From density inequalities to an energy bound: Ba⁷⁺

Ba⁷⁺ (indium-like barium) has 49 electrons and a fixed nucleus, with H = Σᵢ(−½∇ᵢ² − 56/rᵢ) + W (continuum, nonrelativistic, atomic units), where W sums 1/rᵢⱼ over 1176 pairs. A state with density ρ has kinetic energy T ≥ K∫ρ^(5/3) with K = 2.235 (Lieb–Thirring, with Frank, Hundertmark, Jex and Nam's constant), and ⟨W⟩ ≥ D(ρ) − C∫ρ^(4/3) with C = 1.68 (Lieb–Oxford), where D is the Hartree energy. Use them to bound Ba⁷⁺'s lowest energy E.

Bounds are rounded outwards (lower ones down, upper ones up). Gaps and percentages come from the printed numbers.

The Hartree–Fock determinant [Kr] 4d¹⁰ 5s² 5p ²P° gives E ≤ −7872. It has T = 7872 against K∫ρ^(5/3) = 5812, and a repulsion 187 below its Hartree energy against the allowance C∫ρ^(4/3) = 404 (ρ spherically averaged). So Lieb–Thirring gives away 2060, or 26% of T, and Lieb–Oxford 217.

Without W, Lieb–Thirring gives E ≥ −1.471 × 56² × 49^(1/3) ≥ −16881, where the exact shells give −56²(2/2 + 8/8 + 18/18 + 21/32) ≥ −11466. To keep W, use D(ρ) ≥ ∫Vρ − D(σ), which drops D(ρ − σ) ≥ 0. Here σ is a sum of Gaussians of charges q and radii a, with the potential V = Σq erf(r/a)/r. Then E ≥ 49μ − D(σ) + ∫min[Kρ^(5/3) − Cρ^(4/3) − (56/r − V + μ)ρ], minimized over ρ at each point. With (q, a) = (1, 0.01), (6.1, 0.048), (17.6, 0.16), (23.9, 0.46) and μ = −6.3, E ≥ −12377. That is still 911 below the bare shells.

Instead, apply Lieb–Thirring only to a share ε of T, just to tame the concave term, and keep the rest exact. As f(ρ) = εKρ^(5/3) − Cρ^(4/3) ≥ −C²ρ/(4εK), that costs about εT + 49C²/(4εK) = 7872ε + 15.5/ε, which suggests ε ≈ 0.044. The full bound is best at ε = 0.043, which leaves 49 electrons in h = −0.4785∇² − 56/r + V − C²/(0.172K), a shift of about 7.34. Then (q, a) = (1.3, 0.015), (5.6, 0.064), (16.7, 0.19), (19.7, 0.58), (5.6, 1.1) gives D(σ) ≤ 2989.77 (the unrounded sum of self-energies near 44.9, 195, 586, 267, 11.4 and cross terms near 125, 129, 49.8, 7.47, 526, 213, 32.1, 608, 94.5, 100) and, per electron, the lower bounds 1s² −1354.89, 2s² −213.88, 2p⁶ −201.67, 3s² −52.17, 3p⁶ −47.06, 3d¹⁰ −37.59, 4s² −17.84, 4p⁶ −16.03, 4d¹⁰ −12.93, 5s² −10.85, 5p −10.34, so E ≥ −5403.36 − 2989.77 ≥ −8394.

A better line under f is a tangent to its convex envelope g, taken at the local value of σ: f(ρ) ≥ g(σ) + g′(σ)(ρ − σ). For ε = 0.062, g = f above ρ = (C/(2εK))³ = 223, where the determinant has about 12 electrons. Now h = −0.469∇² − 56/r + V + g′(σ), with (q, a) = (0.15, 0.0079), (1.2, 0.018), (5.6, 0.067), (16.8, 0.19), (21.6, 0.6), (3.5, 1.3). The tables give its terms at a few radii (adding V's parts as rounded), and then its filled levels beside the unscreened ones.

r | σ | V | g′(σ)
0.03 | 5480 | 5 + 39 + 88 + 99 + 41 + 3 = 275 | 32.3
0.1 | 712 | 1 + 12 + 54 + 91 + 40 + 3 = 201 | −1.59
0.3 | 50.6 | 0.5 + 4.0 + 18.7 + 54.6 + 37.5 + 3.0 = 118.3 | −5.09
1 | 1.27 | 0.1 + 1.2 + 5.6 + 16.8 + 21.2 + 2.5 = 47.4 | −5.09
3 | 0.00139 | 0.05 + 0.40 + 1.87 + 5.60 + 7.20 + 1.17 = 16.29 | −5.09

subshell | electrons | −56²/(1.876n²) | determinant's orbital energy | level ≥
1s | 2 | −1672 | −1325 | −1295.87
2s | 2 | −418 | −210 | −207.85
2p | 6 | −418 | −198 | −197.75
3s | 2 | −186 | −48.5 | −49.89
3p | 6 | −186 | −43.2 | −45.34
3d | 10 | −186 | −33.6 | −36.60
4s | 2 | −104 | −12.7 | −15.71
4p | 6 | −104 | −10.6 | −14.02
4d | 10 | −104 | −7.09 | −11.00
5s | 2 | −66.9 | −4.09 | −8.71
5p | 1 | −66.9 | −3.58 | −8.21

With D(σ) ≤ 2983.80 (the unrounded sum of self-energies near 1.14, 31.9, 187, 593, 310, 3.76 and cross terms near 10.3, 14.0, 15.0, 6.09, 0.456, 109, 119, 48.7, 3.65, 527, 226, 17.0, 651, 50.5, 59.6) and ∫[σg′(σ) − g(σ)] ≤ 131.63, E ≥ −5182.93 − 2983.80 − 131.63 ≥ −8299. Other shares, with σ refitted, give:

ε | constant shift: E ≥ | tangent: E ≥ | gain
0.02 | −8619 | −8611 | 8
0.03 | −8442 | −8414 | 28
0.1 | −8697 | −8339 | 358
0.2 | −9687 | −8552 | 1135

Evaluating each step in the determinant splits the gap (uncertified):

step | constant, ε = 0.043 | tangent, ε = 0.062
Lieb–Oxford | 217 | 217
Lieb–Thirring on εT | 89 | 128
replacing f by a line | 205 | 74
D(ρ − σ) | 1 | 1
the rest (orbital relaxation, mesh and rounding) | 10 | 7

The pointwise, constant and tangent bounds miss the determinant by 57%, 6.6% and 5.4% of its energy. In the last, Lieb–Oxford causes 51% of the gap. The bound −8299 closes 88% of the bare shells' gap. Onsager's smearing, which needs no share of T, gives the best bound, E ≥ −8049. The pointwise, constant and tangent bounds took 0.6, 1 and 7 seconds, but the constant one started from the σ of Onsager's bound, which took 6.